How low can the lattice energy of rigid-ion La₂Ce₂O₇ be, over all crystal structures?

Ions are modelled as classical hard spheres with central point charges: La³⁺ of radius 1.15 Å, Ce⁴⁺ of radius 0.95 Å and O²⁻ of radius 1.4 Å. Two ions that don't overlap have the energy Z_i Z_j/r, with r in Å, so the unit is e²/(4πε₀ Å), about 14.4 eV. The radii only define a model, which needn't reproduce a real compound. Bound E₀, the infimum of the Ewald energy per formula unit over all periodic arrangements with the composition La₂Ce₂O₇, at any density and with any cell.

Bounds are rounded outwards (lower ones down, upper ones up), and the separate crystals' energies up. Gaps come from the printed bounds, as does the final percentage saved, which is rounded up.

Onsager spreads each charge over its ion's surface. By Newton's theorem no pair energy changes, and the total with the self-energies Z²/(2R) is a nonnegative field energy. So E₀ ≥ −(18/1.15 + 32/0.95 + 28/1.4)/2 ≈ −(15.6522 + 33.6842 + 20)/2 ≥ −34.67. Shells of like sign may overlap, since that only lowers their repulsion. So the cations' shells can grow by δ if the anions' shrink by δ. The best δ solves 18/(1.15 + δ)² + 32/(0.95 + δ)² = 28/(1.4 − δ)², and δ = 0.37 gives E₀ ≥ −(18/1.52 + 32/1.32 + 28/1.03)/2 ≈ −(11.8421 + 24.2424 + 27.1845)/2 ≥ −31.64.

The contact distances are La–La 2.3, La–Ce 2.1, La–O 2.55, Ce–Ce 1.9, Ce–O 2.35, O–O 2.8, and the radius ratios are 0.82 and 0.68. Each structure type (or its antitype) below has its free parameters tuned within a range and is shrunk until ions touch. Only the nearest shells are listed.
type | O around La | O around Ce | touching, to 0.5% | volume (Å³) | E, at most
pyrochlore | 2 at 2.55, 6 at 2.80 | 6 at 2.35, 6 at 4.54 | La–O, Ce–O | 205 | −25.95
The first is Fd-3m (origin choice 1) with a = 11.79, La at (5/8, 5/8, 5/8), Ce at (1/8, 1/8, 1/8), O at (0.217, 0, 0) and (1/2, 1/2, 1/2). Separate crystals, La₂O₃ (corundum type, −9.81) + 2 CeO₂ (fluorite type, −8.31 each), give −26.43, which is lower.
The pyrochlore type lies 5.69 above the better smearing bound. No shells overlap in it, so all of that is field energy.

More generally, replace each pair energy by a smooth h_ij(r) that is no larger beyond contact. If the matrix of Fourier transforms ĥ_ij(k) is positive semidefinite, the sum of h over all pairs and self-pairs is a sum of squares over k, so E₀ ≥ −[2h_LaLa(0) + 2h_CeCe(0) + 7h_OO(0)]/2. A semidefinite program takes h_ij as a Gaussian-smoothed pair energy plus a polynomial in r² times a Gaussian, and interval arithmetic verifies it. Its dual is the relaxed optimum, a set of neighbour shells (uncertified, and counted only above 0.02 neighbours) that no crystal need have. Gaps are relative to the best lattice energy found.
method | O touching La | O touching Ce | h_LaLa(0), h_CeCe(0), h_OO(0) | lower bound | gap | seconds (per Gaussian width)
ionic radii | – | – | 7.826, 16.842, 2.857 | −34.67 | 31% | –
shifted radii | – | – | 5.921, 12.121, 3.883 | −31.64 | 20% | –
degree 3 | 8.26 | 12.8 | 5.553, 11.206, 3.461 | −28.88 | 9.3% | 0.95
degree 7 | 7.62 | 11.3 | 4.975, 10.005, 3.793 | −28.26 | 6.9% | 1.3
degree 15 | 7.68 | 11.1 | 4.960, 9.967, 3.794 | −28.21 | 6.7% | 2.7
degree 23 | 7.68 | 11.1 | 4.961, 9.970, 3.792 | −28.21 | 6.7% | 5.9
So −28.21 ≤ E₀ ≤ −26.43.

nearest shells | relaxed optimum | pyrochlore type
La around La | 0.15 at 3.88, 9.08 at 5.53 | 6 at 4.17, 12 at 7.22
Ce around La | 8.09 at 3.66, 0.16 at 5.32 | 6 at 4.17, 6 at 5.90
O around La | 7.68 at 2.55, 8.07 at 4.42 | 2 at 2.55, 6 at 2.80
Ce around Ce | 7.11 at 3.44, 8.77 at 5.10 | 6 at 4.17, 12 at 7.22
O around Ce | 11.1 at 2.35, 11.5 at 4.18 | 6 at 2.35, 6 at 4.54
O around O | 9.84 at 2.80, 20.3 at 4.39 | 3.43 at 3.00, 1.71 at 3.34
Without the hard cores between like charges, the bound falls to −28.29, and the optimum has O–O pairs at 2.73.

So forming La₂Ce₂O₇ from the separate crystals above can save at most 6.8% of their lattice energy.